Raising a lower bound a few operators at a time: two Si–H σ bonds and one Si–Si σ bond of disilane with its Si2–H8 bond stretched to 3.05 Å

Disilane (H₆Si₂, SMILES [SiH3][SiH3], with its heavy atoms numbered from the left), with its Si2–H8 bond stretched from 1.47 to 3.05 Å. Bond lengths in Å: Si1–Si2 2.31; Si2–H7 1.47. We keep 6 electrons in 6 localized RHF/6-31G orbitals, and freeze the other 28. Filled in the mean field: 1 = σ(Si2–H7), 2 = σ(Si1–Si2), 3 = σ(Si2–H8). Empty: 4 = σ*(Si2–H8), 5 = σ*(Si1–Si2), 6 = σ*(Si2–H7).

Let a_p and b_p remove an up and a down electron from orbital p, and E_pq = a_p†a_q + b_p†b_q. Then H = Σ h_pq E_pq + ½ Σ (pq|rs) (E_pq E_rs − δ_qr E_ps) is defined by these rounded integrals, with h_pq = h_qp and (pq|rs) = (qp|rs) = (rs|pq). Any others are set to zero. That can drop small repulsion integrals. With that and the rounding, this H is only a model of the active space. Energies are in millihartree.
h11 = −2089, h22 = −1986, h33 = −1483, h44 = −1518, h55 = −1344, h66 = −1462, h12 = −113, h13 = −22, h14 = −5, h15 = 24, h16 = −37, h23 = −29, h24 = −3, h25 = 180, h26 = −55, h34 = −193, h35 = 21, h36 = −38, h45 = 21, h46 = −31, h56 = 45
(11|11) = 561, (11|22) = 271, (11|33) = 207, (11|44) = 260, (11|55) = 256, (11|66) = 499, (22|22) = 472, (22|33) = 206, (22|44) = 256, (22|55) = 378, (22|66) = 288, (33|33) = 368, (33|44) = 344, (33|55) = 193, (33|66) = 216, (44|44) = 358, (44|55) = 234, (44|66) = 266, (55|55) = 340, (55|66) = 265, (66|66) = 484
(12|12) = 10, (14|14) = 16, (15|15) = 14, (16|16) = 126, (23|23) = 11, (24|24) = 18, (25|25) = 77, (26|26) = 18, (34|34) = 132, (35|35) = 10, (36|36) = 10, (45|45) = 14, (46|46) = 17, (56|56) = 15
(11|12) = 17, (11|15) = 12, (11|16) = −86, (11|24) = −10, (11|25) = −57, (11|26) = 36, (11|34) = 74, (11|36) = 30, (11|45) = 18, (11|56) = −19, (22|14) = −9, (22|15) = −26, (22|16) = 44, (22|24) = −9, (22|25) = −12, (22|34) = 72, (22|35) = −26, (22|46) = −17, (33|13) = 8, (33|14) = 16, (33|16) = 24, (33|23) = 15, (33|24) = 17, (33|25) = −32, (33|34) = −75, (33|35) = 15, (33|45) = −18, (33|46) = 16, (44|12) = 9, (44|14) = 10, (44|16) = 36, (44|23) = 12, (44|24) = 10, (44|25) = −49, (44|34) = −30, (44|35) = 10, (44|45) = −9, (44|46) = 9, (55|15) = −17, (55|16) = 35, (55|34) = 60, (55|35) = −20, (55|46) = −10, (66|12) = 10, (66|15) = 11, (66|16) = −80, (66|25) = −59, (66|26) = 24, (66|34) = 74, (66|36) = 24, (66|45) = 13, (66|56) = −11
(12|16) = 9, (12|25) = −11, (12|26) = 11, (12|56) = −8, (13|14) = 10, (13|16) = 13, (13|46) = 8, (14|24) = 9, (14|46) = 14, (15|16) = −11, (15|56) = 10, (16|25) = −14, (16|34) = 15, (16|36) = −8, (16|56) = 10, (23|24) = 13, (23|25) = −13, (23|45) = −9, (24|45) = −13, (25|34) = −21, (26|56) = −14, (34|35) = −16, (34|36) = 12, (34|45) = 13, (34|46) = −8, (36|46) = 10

E₀ is the lowest energy of this finite-basis H for 6 electrons with total spin 0. ⟨H⟩ is linear in the moments γ_pq = ⟨E_pq⟩ and Γ(pq|rs) = ⟨E_pq E_rs⟩ − δ_qr γ_ps, the spin-free one- and two-electron reduced density matrices (RDMs). As H is real, we can take the state to be real, with γ_pq = γ_qp and Γ(pq|rs) = Γ(rs|pq) = Γ(qp|sr). Minimizing ⟨H⟩ over all values of the moments that meet a chosen set of necessary conditions is a semidefinite program, and gives a lower bound (the variational 2-RDM method, or bootstrap).

Our operators are the excitations E_pq, the triplet excitations M_pq = √6 b_p†a_q, the singlet pairs S_pq = b_q a_p + b_p a_q, the triplet pairs T_pq = √6 a_q a_p, the hole pairs S† and T†, and c_p = √2 a_p and c†. The square roots only clear fractions. Averaging a state over all directions of its spin leaves γ and Γ unchanged, so we always do so, for trial states too. Then γ and Γ determine the averages of our operators' products. Normal ordering gives
⟨E_pq†E_rs⟩ = δ_pr γ_qs + Γ(qp|rs)
⟨S_pq†S_rs⟩ = Γ(pr|qs) + Γ(ps|qr)
For holes, add 2δ_pq w_rs + 2δ_rs w_pq − δ_ps w_rq − δ_rq w_ps to each Γ(pq|rs), where w = δ − γ.

The N-representability conditions that we impose are:
- Sum rules, two for the number of electrons and one for the total spin: Σ γ_pp = 6, Σ_r Γ(pq|rr) = 5γ_pq and Σ_r Γ(pr|rq) = −γ_pq.
- Box bounds: 0 ≤ γ_pp ≤ 2, 0 ≤ Γ(pp|qq) ≤ 4, and any other γ is within ±1 and Γ within ±2.
- ⟨A†A⟩ ≥ 0 for each single operator A above.
- The square O†O has ⟨O†O⟩ ≥ 0 for every real combination O of the operators in a chosen basis, so that their moment matrix ⟨A†B⟩ is positive semidefinite. It has a block for each type of operator, and the constant 1 counts as type E. Complete blocks give the P (S, T), Q (S†, T†) and G (E, M) conditions.

This H is small enough to diagonalize, so we do that first. To make a trial state, we take the main kets of the exact lowest state, and optimize and round their amplitudes. This trial state, which we don't normalize, gives an upper bound. In its kets, pq creates the singlet pair a_p†b_q† + a_q†b_p†, and pp creates a_p†b_p†.
ψ = 100|11 22 33⟩ − 43|11 22 44⟩ − 10|22 33 66⟩ − 7|11 33 55⟩ + 6|11 22 34⟩ + 6|11 22 45⟩ − 5|11 22 46⟩ + 4|22 44 66⟩ + 3|11 44 55⟩ + 2|11 25 33⟩ + 2|11 25 34⟩ − 2|11 25 44⟩ − 2|14 22 33⟩ − |11 22 55⟩ + |11 22 56⟩ + |11 24 35⟩ − |11 26 33⟩ − |11 33 66⟩ − |12 33 55⟩ − |13 22 44⟩ − |16 22 34⟩ + |16 25 33⟩ − |22 33 55⟩ + |22 33 56⟩ − |22 34 66⟩ + |33 55 66⟩
Its energy is U ≈ −7102.331, and its correlation energy, counted from its first ket, is 81. The orbitals hold 1.98, 1.99, 1.67, 0.32, 0.02 and 0.02 electrons. By the gap we mean U minus the lower bound, and by a gain or loss a rise or fall of the lower bound. We also solve with complete blocks beforehand, and use that bound and E₀ to judge our progress and decide when to stop.

We start from 87 operators, and add 12 by a quick search that, after each solve, takes the candidate with the highest estimated gain per operator. That gives this basis:
Complete blocks: M, S, T, T†
Block E: E16, E25, E34, E43, E52, E61
Block S†: S11†, S16†, S33†, S34†, S44†, S66†
The bound is then −7128.25.

At each step we look for single operators or small groups that would rule out the current minimizer, and shortlist them, mainly by cheap estimates that use ψ. We try each candidate by solving again, and keep the one that raises the bound most per operator. Those that we show or work through are picked afterwards: the winner, and a sample that favours large gains and violations. Choices are made before rounding, and ties or very near ties are broken arbitrarily. Gains, losses and computed bounds follow from the rounded gaps, so a very small gain or loss shows as zero. Moments, matrix entries, weights and other diagnostics are each rounded from unrounded values, so they can disagree in the last digits, or show as zero when small. Numbers are computed in floating point unless they are called proved. Proved bounds are rounded outwards, and the windows between them come from the printed numbers, as do percentages. By the minimizer we mean the optimal moments, taken near their analytic centre if they aren't unique.

The dual solution is a certificate: it writes ⟨H⟩ as the bound plus nonnegative terms, such as weighted squares. A term's slack is its value in ψ, so the slacks add up to the gap and show where the bound, or ψ, falls short. In a tight certificate, an operator's square can therefore have a large weight only if the operator nearly annihilates ψ. A certificate's split into squares isn't unique, so squares that we quote in different places can come from different splits. If a square averages to −v at the minimizer, forcing it up to zero should raise the bound by about kv²/2, where k is its stiffness. A new operator often gains more than that, since it allows other squares too. One extra solve gives the stiffness of every square: 1/k = gᵀ(∇²Φ)⁻¹g, where g is the gradient of that average with respect to the independent moments, and Φ = −μ Σ log det is the interior-point solver's barrier, summed over the blocks and scalar inequalities, at the central path's point with μ = gap/200.

Step 1. The gap is 25.92. We try 30 candidates, and show 10.
Slack in each block or other part of the certificate, leaving out any that rounds to zero: single operators 0.1, E 2.1, M 11.3, S 5.9, S† 3.5, T 1.1, T† 1.9.
Terms with most slack, taking at most one from each block: the square of S55 + 0.77 S25 + 0.73 S66 + 0.38 S44 + … with weight 31 has 3.0; the square of M24 + 0.38 M35 + 0.37 M12 + 0.33 M14 + … with weight 26 has 2.6; the square of S34† − 0.74 S33† − 0.28 S44† − 0.25 S11† + … with weight 66 has 2.5.
(a) The minimizer has Γ(33|33) = 1.51 (1.66 in ψ) and Γ(34|35) = 0.21 (0.10 in ψ; coefficient −32 in ⟨H⟩, counting every term with this moment). For A = S33†, B = S34†, C = S44† and D = S45†,
⟨A†A⟩ = 4 − 4γ33 + 2Γ(33|33) = 0.688
⟨A†B⟩ = −2γ34 + 2Γ(33|34) = 0.137, ⟨B†B⟩ = 2 − γ33 − γ44 + Γ(33|44) + Γ(34|43) = 0.06
⟨A†C⟩ = 2Γ(34|34) = −1.34, ⟨B†C⟩ = −2γ34 + 2Γ(34|44) = −0.14, ⟨C†C⟩ = 4 − 4γ44 + 2Γ(44|44) = 3.09
⟨A†D⟩ = 2Γ(34|35) = 0.42, ⟨B†D⟩ = −γ35 + Γ(34|45) + Γ(35|44) = −0.02, ⟨C†D⟩ = −2γ45 + 2Γ(44|45) = 0.02, ⟨D†D⟩ = 2 − γ44 − γ55 + Γ(44|55) + Γ(45|54) = 1.61
So O = A − 0.8B + 0.4C − 0.3D has ⟨O†O⟩ = −0.10, against 0.085 in ψ.
Adding S45† would give the enlarged matrix the lowest eigenvalue −0.057, whose eigenvector's square has stiffness 930, which suggests a gain of 1.5. It gains 3.56.
(b) The minimizer has Γ(22|22) = 1.874 (1.98 in ψ), γ22 = 1.937, γ55 = 0.08, Γ(25|25) = −0.28 and Γ(55|55) = 0.05. For O = S22† + 0.1 S55†,
⟨O†O⟩ = [4 − 4γ22 + 2Γ(22|22)] + 0.01[4 − 4γ55 + 2Γ(55|55)] + 0.4Γ(25|25) = 0.000 + 0.038 − 0.112 = −0.074, against 0.0043 in ψ.
Adding S22† and S55† would give eigenvalue −0.18 and stiffness 180, so we expect 2.9. They gain 4.18, and separately they gain 1.57 and 0.15.
Gains from other candidates: E11 and E22 → 1.52; E11, E22 and E55 → 2.05; E11, E22 and E66 → 2.88; E44 → 0.59; S22† → 1.57; S22†, S45† and S55† → 7.22; S26† → 0.14; S35† → 3.02.
We keep S45†, which puts a singlet pair into σ*(Si2–H8) and σ*(Si1–Si2). The new certificate has S45† in the square of S34† − 0.83 S33† − 0.31 S44† + 0.14 S45† + …, with weight 68, and its cross terms with S45† supply all of the coefficient −32 of Γ(34|35) in ⟨H⟩.

Step 2. The gap is 22.36. We try 29 candidates, and show 8.
(a) The minimizer has Γ(22|22) = 1.891 (1.98 in ψ), Γ(22|66) = 0.100 (0.05 in ψ), Γ(11|11) = 1.928 (1.98 in ψ), γ11 = 1.945, γ22 = 1.946, γ66 = 0.06, Γ(11|22) = 3.855, Γ(11|66) = 0.028 and Γ(66|66) = 0.04. For O = E11 − E22 + 0.6 E66,
⟨O†O⟩ = [γ11 + Γ(11|11)] + [γ22 + Γ(22|22)] + 0.36[γ66 + Γ(66|66)] − 2Γ(11|22) + 1.2Γ(11|66) − 1.2Γ(22|66) = 3.873 + 3.837 + 0.036 − 7.710 + 0.034 − 0.120 = −0.050, against 0.032 in ψ.
Adding E11, E22 and E66 would give eigenvalue −0.057 and stiffness 710, so we expect 1.2. They gain 2.25, and separately they gain 0.21, 0.12 and 0.35.
(b) The minimizer has Γ(33|33) = 1.54 (1.66 in ψ) and γ44 = 0.39 (0.32 in ψ). For A = S33†, B = S34†, C = S44† and D = S46†,
⟨A†A⟩ = 4 − 4γ33 + 2Γ(33|33) = 0.705
⟨A†B⟩ = −2γ34 + 2Γ(33|34) = 0.1304, ⟨B†B⟩ = 2 − γ33 − γ44 + Γ(33|44) + Γ(34|43) = 0.054
⟨A†C⟩ = 2Γ(34|34) = −1.354, ⟨B†C⟩ = −2γ34 + 2Γ(34|44) = −0.169, ⟨C†C⟩ = 4 − 4γ44 + 2Γ(44|44) = 3.11
⟨A†D⟩ = 2Γ(34|36) = −0.330, ⟨B†D⟩ = −γ36 + Γ(34|46) + Γ(36|44) = 0.017, ⟨C†D⟩ = −2γ46 + 2Γ(44|46) = 0.00, ⟨D†D⟩ = 2 − γ44 − γ66 + Γ(44|66) + Γ(46|64) = 1.61
So O = A − B + 0.4C + 0.2D has ⟨O†O⟩ = −0.027, against 0.059 in ψ.
Adding S46† would give eigenvalue −0.041 and stiffness 1200, so we expect 1.0. It gains 2.59.
Gains from other candidates: E22 and E33 → 1.41; E23 → 0.21; E45 → 0.23; E66 → 0.35; S12† → 0.06; S22† → 1.41.
We keep S46†, which puts a singlet pair into σ*(Si2–H8) and σ*(Si2–H7).

Step 3. The gap is 19.77. We try 29 candidates, and show 9.
(a) The minimizer has Γ(22|22) = 1.896 (1.98 in ψ), Γ(24|24) = −0.091 (0.00 in ψ; coefficient 18 in ⟨H⟩), Γ(33|33) = 1.56 (1.66 in ψ), γ22 = 1.948, γ33 = 1.600, γ44 = 0.39, Γ(23|23) = −0.024, Γ(34|34) = −0.68 and Γ(44|44) = 0.34. For O = S22† + 0.6 S33† + 0.3 S44†,
⟨O†O⟩ = [4 − 4γ22 + 2Γ(22|22)] + 0.36[4 − 4γ33 + 2Γ(33|33)] + 0.09[4 − 4γ44 + 2Γ(44|44)] + 2.4Γ(23|23) + 1.2Γ(24|24) + 0.72Γ(34|34) = 0.000 + 0.259 + 0.281 − 0.058 − 0.109 − 0.490 = −0.117, against 0.043 in ψ.
Adding S22† would give eigenvalue −0.12 and stiffness 140, so we expect 1.0. It gains 1.42.
(b) The minimizer has Γ(25|25) = −0.26 (−0.14 in ψ; coefficient 77 in ⟨H⟩) and Γ(11|25) = 0.15 (0.09 in ψ; coefficient −114 in ⟨H⟩). For A = E25, B = E11, C = E33 and D = E52,
⟨A†A⟩ = γ55 + Γ(25|52) = 0.049
⟨A†B⟩ = Γ(11|25) = 0.146, ⟨B†B⟩ = γ11 + Γ(11|11) = 3.88
⟨A†C⟩ = Γ(25|33) = 0.022, ⟨B†C⟩ = Γ(11|33) = 3.14, ⟨C†C⟩ = γ33 + Γ(33|33) = 3.16
⟨A†D⟩ = Γ(25|25) = −0.262, ⟨B†D⟩ = Γ(11|25) = 0.15, ⟨C†D⟩ = Γ(25|33) = 0.02, ⟨D†D⟩ = γ22 + Γ(25|52) = 1.93
So O = A − 0.2B + 0.2C + 0.15D has ⟨O†O⟩ = −0.013, against 0.032 in ψ.
Adding E11 and E33 would give eigenvalue −0.045 and stiffness 720, so we expect 0.73. They gain 1.60, and separately they gain 0.18 and 0.19.
Gains from other candidates: E11, E22 and E66 → 1.88; E22, E33 and E46 → 1.67; E32 → 0.13; E36 → 0.05; E44 → 0.86; S14† → 0.28; S55† → 0.20.
We keep S22†, which puts a singlet pair into σ(Si1–Si2). Since S22† puts an electron into the nearly full σ(Si1–Si2), it nearly annihilates ψ, and its square averages to only 0.020 there. The new certificate has S22† in the square of S22† + 0.66 S11† + 0.33 S34† + 0.17 S44† + …, with weight 16, and its cross terms with S22† supply 11 of the coefficient 18 of Γ(24|24) in ⟨H⟩.

Step 4. The gap is 18.35. We try 29 candidates, and show 7.
(a) The minimizer has Γ(25|25) = −0.26 (−0.14 in ψ; coefficient 77 in ⟨H⟩) and Γ(11|25) = 0.16 (0.09 in ψ; coefficient −114 in ⟨H⟩). For A = E25, B = E11, C = E33 and D = E52,
⟨A†A⟩ = γ55 + Γ(25|52) = 0.050
⟨A†B⟩ = Γ(11|25) = 0.160, ⟨B†B⟩ = γ11 + Γ(11|11) = 3.89
⟨A†C⟩ = Γ(25|33) = 0.013, ⟨B†C⟩ = Γ(11|33) = 3.16, ⟨C†C⟩ = γ33 + Γ(33|33) = 3.17
⟨A†D⟩ = Γ(25|25) = −0.264, ⟨B†D⟩ = Γ(11|25) = 0.16, ⟨C†D⟩ = Γ(25|33) = 0.01, ⟨D†D⟩ = γ22 + Γ(25|52) = 1.93
So O = A − 0.2B + 0.2C + 0.15D has ⟨O†O⟩ = −0.024, against 0.032 in ψ.
Adding E11 and E33 would give eigenvalue −0.053 and stiffness 650, so we expect 0.91. They gain 1.99, and separately they gain 0.28 and 0.20.
(b) The minimizer has Γ(22|22) = 1.905 (1.98 in ψ), Γ(25|25) = −0.26 (−0.14 in ψ; coefficient 77 in ⟨H⟩), γ22 = 1.948, γ55 = 0.06 and Γ(55|55) = 0.04. For O = S22† + 0.1 S55†,
⟨O†O⟩ = [4 − 4γ22 + 2Γ(22|22)] + 0.01[4 − 4γ55 + 2Γ(55|55)] + 0.4Γ(25|25) = 0.018 + 0.038 − 0.104 = −0.048, against 0.0043 in ψ.
Adding S55† would give eigenvalue −0.072 and stiffness 1200, so we expect 3.1. It gains 2.12.
Gains from other candidates: E11, E33 and E66 → 2.12; E33 → 0.20; E36 → 0.04; S12† → 0.16; S15† → 0.16.
We keep S55†, which puts a singlet pair into σ*(Si1–Si2). To see why S22† and S55† go together, note that S22†|11 33 55⟩ = S55†|11 22 33⟩. These kets have amplitudes −7 and 100 in ψ, so they cancel in S22† + 0.07 S55†. Its square averages to 0.00061 in ψ, against 0.020 for S22† alone. The new certificate has S55† in the square of S22† + 0.33 S11† + 0.25 S33† + 0.12 S55† + …, with weight 41, and its cross terms with S55† supply 20 of the coefficient 77 of Γ(25|25) in ⟨H⟩.

Step 5. The gap is 16.23. We try 29 candidates, and show 6.
Terms with most slack: the square of E25 − 0.79 E16 − 0.31 E34 − 0.25 E43 + … with weight 58 has 1.7; the square of M16 − 0.67 M25 − 0.37 M12 − 0.27 M55 + … with weight 27 has 1.6.
The off-diagonal moments that lower the minimizer's energy most, relative to ψ, are Γ(11|25) = 0.16 (0.09 in ψ; coefficient −114 in ⟨H⟩), Γ(25|44) = 0.10 (0.03 in ψ; coefficient −98 in ⟨H⟩), Γ(25|25) = −0.23 (−0.14 in ψ; coefficient 77 in ⟨H⟩) and Γ(16|16) = −0.25 (−0.19 in ψ; coefficient 126 in ⟨H⟩).
add | lowest eigenvector of the enlarged matrix | eigenvalue −v | eigenvector's square in ψ | k | kv²/2 | gain
E11, E33 | 0.7 E25 − 0.4 E16 − 0.3 E34 + 0.3 E33 + … | −0.060 | 0.044 | 640 | 1.2 | 2.35
E44 | 0.8 E25 − 0.5 E16 − 0.2 E34 − 0.2 E44 + … | −0.025 | 0.025 | 1300 | 0.41 | 1.02
E46 | 0.8 E25 − 0.3 E46 − 0.3 E16 − 0.2 E34 + … | −0.0043 | 0.014 | 2300 | 0.02 | 0.10
S12† | 0.8 S12† + 0.5 S33† + 0.3 S44† + 0.1 S34† + … | −0.070 | 0.0083 | 91 | 0.22 | 0.29
S23† | 0.6 S11† + 0.5 S34† + 0.5 S23† + 0.1 S22† + … | −0.0073 | 0.0078 | 700 | 0.02 | 0.06
S35† | 0.6 S22† + 0.6 S34† − 0.3 S33† − 0.2 S35† + … | −0.023 | 0.015 | 1200 | 0.32 | 1.33
We keep S35†, which puts a singlet pair into σ(Si2–H8) and σ*(Si1–Si2). The new certificate has S35† in the square of S34† − 0.79 S33† + 0.34 S22† − 0.2 S35† + …, with weight 63, and its cross terms with S35† supply 25 of the coefficient 42 of γ45 in ⟨H⟩.

Step 6. The gap is 14.90. We try 29 candidates, and show 10.
(a) The minimizer has Γ(14|24) = −0.09 (0.00 in ψ; coefficient 18 in ⟨H⟩) and Γ(11|22) = 3.87 (3.93 in ψ). For A = S12†, B = S33† and C = S44†,
⟨A†A⟩ = 2 − γ11 − γ22 + Γ(11|22) + Γ(12|21) = 0.01
⟨A†B⟩ = 2Γ(13|23) = −0.024, ⟨B†B⟩ = 4 − 4γ33 + 2Γ(33|33) = 0.69
⟨A†C⟩ = 2Γ(14|24) = −0.17, ⟨B†C⟩ = 2Γ(34|34) = −1.38, ⟨C†C⟩ = 4 − 4γ44 + 2Γ(44|44) = 3.18
So O = A + 0.6B + 0.3C has ⟨O†O⟩ = −0.083, against 0.022 in ψ.
Adding S12† would give eigenvalue −0.075 and stiffness 90, so we expect 0.25. It gains 0.33.
(b) The minimizer has Γ(25|33) = −0.01 (0.06 in ψ; coefficient −64 in ⟨H⟩) and Γ(11|25) = 0.16 (0.09 in ψ; coefficient −114 in ⟨H⟩). For A = E25, B = E33, C = E11 and D = E52,
⟨A†A⟩ = γ55 + Γ(25|52) = 0.039
⟨A†B⟩ = Γ(25|33) = −0.014, ⟨B†B⟩ = γ33 + Γ(33|33) = 3.21
⟨A†C⟩ = Γ(11|25) = 0.158, ⟨B†C⟩ = Γ(11|33) = 3.20, ⟨C†C⟩ = γ11 + Γ(11|11) = 3.91
⟨A†D⟩ = Γ(25|25) = −0.223, ⟨B†D⟩ = Γ(25|33) = −0.01, ⟨C†D⟩ = Γ(11|25) = 0.16, ⟨D†D⟩ = γ22 + Γ(25|52) = 1.95
So O = A + 0.3B − 0.25C + 0.13D has ⟨O†O⟩ = −0.031, against 0.055 in ψ.
Adding E11 and E33 would give eigenvalue −0.063 and stiffness 600, so we expect 1.2. They gain 2.45, and separately they gain 0.28 and 0.28.
Gains from other candidates: E11, E22 and E55 → 1.28; E11, E33 and E66 → 2.54; E33 → 0.28; E44 → 1.13; S13† → 0.19; S23† → 0.07; S24† → 0.28; S36† → 0.91.
We keep E11 and E33. The new certificate has E11 in the square of E25 − 0.49 E16 − 0.23 E34 + 0.13 E52 − 0.11 E11 + …, with weight 88, and its cross terms with E11 supply −21 of the coefficient −114 of Γ(11|25) in ⟨H⟩.

Step 7. The gap is 12.45. We try 29 candidates, and show 10.
add | eigenvector | −v | in ψ | k | kv²/2 | gain
E15 | 0.7 E15 − 0.5 E34 + 0.3 E25 − 0.2 E43 + … | −0.024 | 0.012 | 99 | 0.03 | 0.08
E22, E55, E66 | 0.4 E11 − 0.4 E22 − 0.4 E25 − 0.4 E16 + … | −0.033 | 0.0042 | 1100 | 0.60 | 1.31
E22, E66 | 0.5 E25 + 0.5 E16 − 0.4 E11 + 0.4 E22 + … | −0.018 | 0.0061 | 1700 | 0.28 | 0.65
E31 | 0.8 E16 + 0.5 E25 + 0.09 E31 + 0.08 E61 + … | −0.0031 | 0.0040 | 3700 | 0.02 | 0.13
E54 | 0.9 E25 − 0.2 E34 − 0.2 E43 − 0.08 E54 + … | −0.0020 | 0.011 | 18000 | 0.04 | 0.12
E66 | 0.9 E25 − 0.3 E34 − 0.2 E66 − 0.2 E43 + … | −0.0039 | 0.011 | 3300 | 0.03 | 0.09
S12† | 0.8 S12† + 0.5 S33† + 0.3 S44† + 0.2 S34† + … | −0.077 | 0.0067 | 90 | 0.27 | 0.32
S14† | 0.6 S14† + 0.5 S22† − 0.4 S11† + 0.3 S34† + … | −0.019 | 0.011 | 970 | 0.18 | 0.37
S15† | 0.8 S22† − 0.4 S15† + 0.2 S34† + 0.2 S16† + … | −0.0087 | 0.011 | 1700 | 0.06 | 0.18
S36† | 0.6 S11† + 0.6 S34† − 0.4 S33† + 0.2 S36† + … | −0.016 | 0.0082 | 2000 | 0.26 | 0.92
We keep S36†, which puts a singlet pair into σ(Si2–H8) and σ*(Si2–H7).

Step 8. The gap is 11.53. We try 30 candidates, and show 8.
Terms with most slack: the square of E25 − 0.73 E16 − 0.24 E34 − 0.2 E43 + … with weight 77 has 1.4; the square of M16 − 0.43 M12 − 0.41 M25 − 0.29 M21 + … with weight 31 has 1.2.
(a) The minimizer has Γ(11|55) = 0.07 (0.04 in ψ) and Γ(55|66) = 0.025 (0.001 in ψ). For A = E11, B = E22, C = E55 and D = E66,
⟨A†A⟩ = γ11 + Γ(11|11) = 3.917
⟨A†B⟩ = Γ(11|22) = 3.879, ⟨B†B⟩ = γ22 + Γ(22|22) = 3.910
⟨A†C⟩ = Γ(11|55) = 0.075, ⟨B†C⟩ = Γ(22|55) = 0.020, ⟨C†C⟩ = γ55 + Γ(55|55) = 0.072
⟨A†D⟩ = Γ(11|66) = 0.010, ⟨B†D⟩ = Γ(22|66) = 0.056, ⟨C†D⟩ = Γ(55|66) = 0.025, ⟨D†D⟩ = γ66 + Γ(66|66) = 0.071
So O = A − B − 0.9C + 0.9D has ⟨O†O⟩ = −0.037, against 0.014 in ψ.
Adding E22, E55 and E66 would give eigenvalue −0.030 and stiffness 1300, so we expect 0.59. They gain 1.17, and separately they gain 0.36, 0.08 and 0.07.
(b) The minimizer has Γ(22|22) = 1.95 (1.98 in ψ) and γ25 = 0.056 (0.046 in ψ; coefficient 360 in ⟨H⟩). For A = S25†, B = S22† and C = S55†,
⟨A†A⟩ = 2 − γ22 − γ55 + Γ(22|55) + Γ(25|52) = 0.006
⟨A†B⟩ = −2γ25 + 2Γ(22|25) = −0.006, ⟨B†B⟩ = 4 − 4γ22 + 2Γ(22|22) = 0.050
⟨A†C⟩ = −2γ25 + 2Γ(25|55) = −0.13, ⟨B†C⟩ = 2Γ(25|25) = −0.42, ⟨C†C⟩ = 4 − 4γ55 + 2Γ(55|55) = 3.87
So O = A + 0.9B + 0.1C has ⟨O†O⟩ = −0.027, against 0.0030 in ψ.
Adding S25† would give eigenvalue −0.021 and stiffness 770, so we expect 0.17. It gains 0.46.
Gains from other candidates: E22 and E66 → 0.61; E45 → 0.10; E54 → 0.12; S12† → 0.36; S13† → 0.24; S24† → 0.30.
We keep S25†, which puts a singlet pair into σ(Si1–Si2) and σ*(Si1–Si2). Since S25† puts an electron into the nearly full σ(Si1–Si2), it nearly annihilates ψ, and its square averages to only 0.0051 there. The new certificate has S25† in the square of S22† + 0.45 S25† + 0.34 S11† − 0.12 S16† + …, with weight 46, and its cross terms with S25† supply −5.1 of the coefficient −16 of Γ(12|65) in ⟨H⟩.

Step 9. The gap is 11.07. We try 29 candidates, and show 11.
(a) The minimizer has Γ(11|55) = 0.069 (0.036 in ψ) and Γ(55|66) = 0.021 (0.001 in ψ). For A = E11, B = E22, C = E55 and D = E66,
⟨A†A⟩ = γ11 + Γ(11|11) = 3.920
⟨A†B⟩ = Γ(11|22) = 3.891, ⟨B†B⟩ = γ22 + Γ(22|22) = 3.924
⟨A†C⟩ = Γ(11|55) = 0.069, ⟨B†C⟩ = Γ(22|55) = 0.020, ⟨C†C⟩ = γ55 + Γ(55|55) = 0.067
⟨A†D⟩ = Γ(11|66) = 0.010, ⟨B†D⟩ = Γ(22|66) = 0.054, ⟨C†D⟩ = Γ(55|66) = 0.021, ⟨D†D⟩ = γ66 + Γ(66|66) = 0.069
So O = A − B − 0.9C + 0.8D has ⟨O†O⟩ = −0.028, against 0.014 in ψ.
Adding E22, E55 and E66 would give eigenvalue −0.023 and stiffness 1600, so we expect 0.42. They gain 0.92, and separately they gain 0.24, 0.12 and 0.06.
(b) The minimizer has Γ(14|24) = −0.09 (0.00 in ψ; coefficient 18 in ⟨H⟩) and Γ(33|33) = 1.61 (1.66 in ψ). For A = S12†, B = S33† and C = S44†,
⟨A†A⟩ = 2 − γ11 − γ22 + Γ(11|22) + Γ(12|21) = 0.01
⟨A†B⟩ = 2Γ(13|23) = −0.028, ⟨B†B⟩ = 4 − 4γ33 + 2Γ(33|33) = 0.66
⟨A†C⟩ = 2Γ(14|24) = −0.18, ⟨B†C⟩ = 2Γ(34|34) = −1.37, ⟨C†C⟩ = 4 − 4γ44 + 2Γ(44|44) = 3.24
So O = A + 0.7B + 0.3C has ⟨O†O⟩ = −0.10, against 0.022 in ψ.
Adding S12† would give eigenvalue −0.082 and stiffness 88, so we expect 0.30. It gains 0.47.
Gains from other candidates: E22 → 0.24; E26 → 0.03; E44 → 0.16; E51 → 0.14; E55 → 0.12; E66 → 0.06; S13† → 0.17; S24† → 0.26; S56† → 0.38.
We keep S12†, which puts a singlet pair into σ(Si2–H7) and σ(Si1–Si2).

Step 10. The gap is 10.60. We try 29 candidates, and show 9.
Off the diagonal, the energy is lowered most by Γ(25|25) = −0.20 (−0.14 in ψ; coefficient 77 in ⟨H⟩), Γ(16|16) = −0.227 (−0.194 in ψ; coefficient 126 in ⟨H⟩) and Γ(25|34) = 0.11 (0.05 in ψ; coefficient −42 in ⟨H⟩).
add | eigenvector | −v | in ψ | k | kv²/2 | gain
E12 | 0.9 E16 − 0.4 E12 + 0.3 E25 + 0.09 E61 + … | −0.0029 | 0.0047 | 6100 | 0.03 | 0.10
E15 | 0.7 E15 − 0.4 E16 − 0.4 E34 + 0.3 E25 + … | −0.014 | 0.0093 | 140 | 0.01 | 0.08
E22, E55, E66 | 0.4 E16 − 0.4 E11 + 0.4 E22 + 0.4 E55 + … | −0.023 | 0.0038 | 1600 | 0.42 | 0.90
E41 | E25 + 0.1 E16 − 0.1 E34 + 0.03 E41 + … | −0.0014 | 0.0066 | 8300 | 0.01 | 0.02
E53 | 0.8 E25 − 0.6 E16 − 0.2 E34 + 0.03 E53 + … | −0.0010 | 0.0092 | 18000 | 0.01 | 0.05
E54 | E25 − 0.2 E34 − 0.1 E43 − 0.07 E54 + … | −0.0017 | 0.0080 | 32000 | 0.05 | 0.12
S14† | 0.6 S14† + 0.4 S34† + 0.4 S22† − 0.4 S11† + … | −0.018 | 0.0094 | 970 | 0.16 | 0.31
S24† | 0.6 S24† + 0.6 S11† − 0.3 S12† − 0.3 S22† + … | −0.019 | 0.0065 | 690 | 0.12 | 0.17
S56† | 0.9 S11† + 0.3 S12† − 0.2 S16† − 0.06 S56† + … | −0.0070 | 0.010 | 6400 | 0.16 | 0.39
We keep S56†, which puts a singlet pair into σ*(Si1–Si2) and σ*(Si2–H7).

Step 11. The gap is 10.21. We try 30 candidates, and show 8.
add | eigenvector | −v | in ψ | k | kv²/2 | gain
E22, E55, E66 | 0.4 E11 − 0.4 E16 − 0.4 E22 − 0.4 E55 + … | −0.023 | 0.0039 | 1500 | 0.40 | 0.91
E36 | 0.6 E25 − 0.5 E16 + 0.4 E36 − 0.3 E34 + … | −0.0030 | 0.0091 | 1300 | 0.01 | 0.04
E55 | 0.9 E25 + 0.4 E16 + 0.2 E55 − 0.1 E34 + … | −0.0017 | 0.0037 | 14000 | 0.02 | 0.12
S13† | 0.7 S13† + 0.4 S22† + 0.3 S33† + 0.3 S16† + … | −0.019 | 0.0077 | 540 | 0.10 | 0.24
S14† | 0.6 S14† + 0.4 S34† + 0.4 S22† − 0.3 S11† + … | −0.018 | 0.010 | 980 | 0.16 | 0.31
S15† | 0.7 S22† + 0.5 S34† + 0.3 S16† − 0.3 S15† + … | −0.0035 | 0.0071 | 4600 | 0.03 | 0.10
S23†, S24† | 0.6 S24† + 0.5 S23† + 0.4 S11† − 0.3 S12† + … | −0.034 | 0.0082 | 510 | 0.29 | 0.63
S24† | 0.6 S24† + 0.6 S11† − 0.3 S12† − 0.3 S22† + … | −0.020 | 0.0065 | 720 | 0.14 | 0.23
We keep S23† and S24†. The new certificate has S24† in the square of S22† − 0.97 S11† − 0.91 S24† − 0.78 S23† + …, with weight 7.9, and its cross terms with S24† supply 11 of the coefficient 26 of Γ(23|42) in ⟨H⟩.

In tables, O combines the new operators, and perhaps some already in the basis, so that its square has a negative average at the minimizer.

Steps 12 and 13, showing only what we keep:
step | gap | add | O | ⟨O†O⟩ | in ψ | gain
12 | 9.58 | S14† | S14† − 0.8 S12† + 0.7 S24† + 0.6 S23† + 0.6 S34† | −0.019 | 0.025 | 0.34
13 | 9.24 | E22, E55, E66 | E55 − 0.9 E11 + 0.9 E22 − 0.9 E66 + 0.8 E16 + 0.8 E25 | −0.064 | 0.028 | 0.74

With 17 operators added, the bound is −7110.83 and the gap is 8.50. We stop here to keep the program small.

To judge what completing one block would gain, we can add up kv²/2 over the negative eigenvectors that it would have at the last minimizer:
block | lowest eigenvalue | Σ kv²/2 | gain
E | −0.036 | 0.92 | 3.25
S† | −0.016 | 0.10 | 0.28
Completing every block, which gives all of P, Q and G, would leave a gap of 5.18. Adding the T1 and T2 conditions as well, ⟨O†O + OO†⟩ ≥ 0 for every cubic O, would leave 1.791.

A cheaper search takes the candidate with the highest score per operator at each step, without trying the others. Let −v be the lowest eigenvalue that the candidate's block would have at the minimizer, and s the average in ψ of that eigenvector's square. To offset the factors √6, we divide the violations in blocks M, T and T† by 3 before comparing them. From the same start, each score picks up to 13 operators, and stops sooner if it finds no candidate that fits. These are its picks, and the gap after each:
By the violation v: S22† → 24.35; S55† → 21.74; S12† → 21.45; S45† → 18.42; S46† → 15.94; E11 and E33 → 13.61; S35† → 12.13; S25† → 11.58; S23† and S24† → 10.97; S14† → 10.61; S13† → 10.31.
By the relative violation v/(v + s): S22† → 24.35; S55† → 21.74; S24† → 21.20; S25† → 20.39; S12† → 20.03; S23† → 19.13; S13† → 18.59; S14† → 17.74; S26† → 17.37; S35† → 15.51; S36† → 14.09; S45† → 12.77; S46† → 11.87.
By their product v²/(v + s): S22† → 24.35; S55† → 21.74; S12† → 21.45; S45† → 18.42; S46† → 15.94; E11 and E33 → 13.61; S25† → 13.05; S35† → 11.58; S23† and S24† → 10.97; S13† and S14† → 10.31.
By the estimate kv²/2, capped at gap × v/(v + s): S22† and S55† → 21.74; S45† → 18.70; S46† → 16.23; E11 and E33 → 13.88; S35† → 12.45; S36† → 11.53; S12† → 11.17; S14† → 10.77; S25† → 10.29; S56† → 9.90; S13† → 9.67.
The search above left 9.58 after 13 operators.

The sum-of-squares certificate for the conditions that we chose, rounded to rational numbers and verified in exact arithmetic, proves E₀ ≥ −7110.84. These are some of its main squares:
weight | operator | slack
156 | E25 − 0.15 E16 + 0.13 E55 − 0.11 E34 + … | 0.8
129 | E16 + 0.11 E61 + 0.1 E22 − 0.09 E66 + … | 0.4
89 | S11† − 0.48 S16† + 0.15 S12† + 0.11 S66† + … | 0.6
82 | S34† − 0.68 S33† − 0.23 S44† + 0.19 S16† + … | 0.2
51 | S34 − 0.65 S44 − 0.36 S33 + 0.19 S45 + … | 0.4
12 | S25† − 0.9 S16† − 0.78 S23† − 0.72 S33† + … | 0.2
Note that E16|22 33 66⟩ = E61|11 22 33⟩. These kets have amplitudes −10 and 100 in ψ, so they cancel in E16 + 0.1 E61. Its square averages to 0.0018 in ψ, against 0.021 for E16 alone.

With the trial state, we have proved −7110.84 ≤ E₀ ≤ −7102.33, a window of 8.51, or 11% of ψ's correlation energy. Our earlier diagonalization gave E₀ ≈ −7104.08, so the lower bound is off by 6.76 and the upper by 1.75.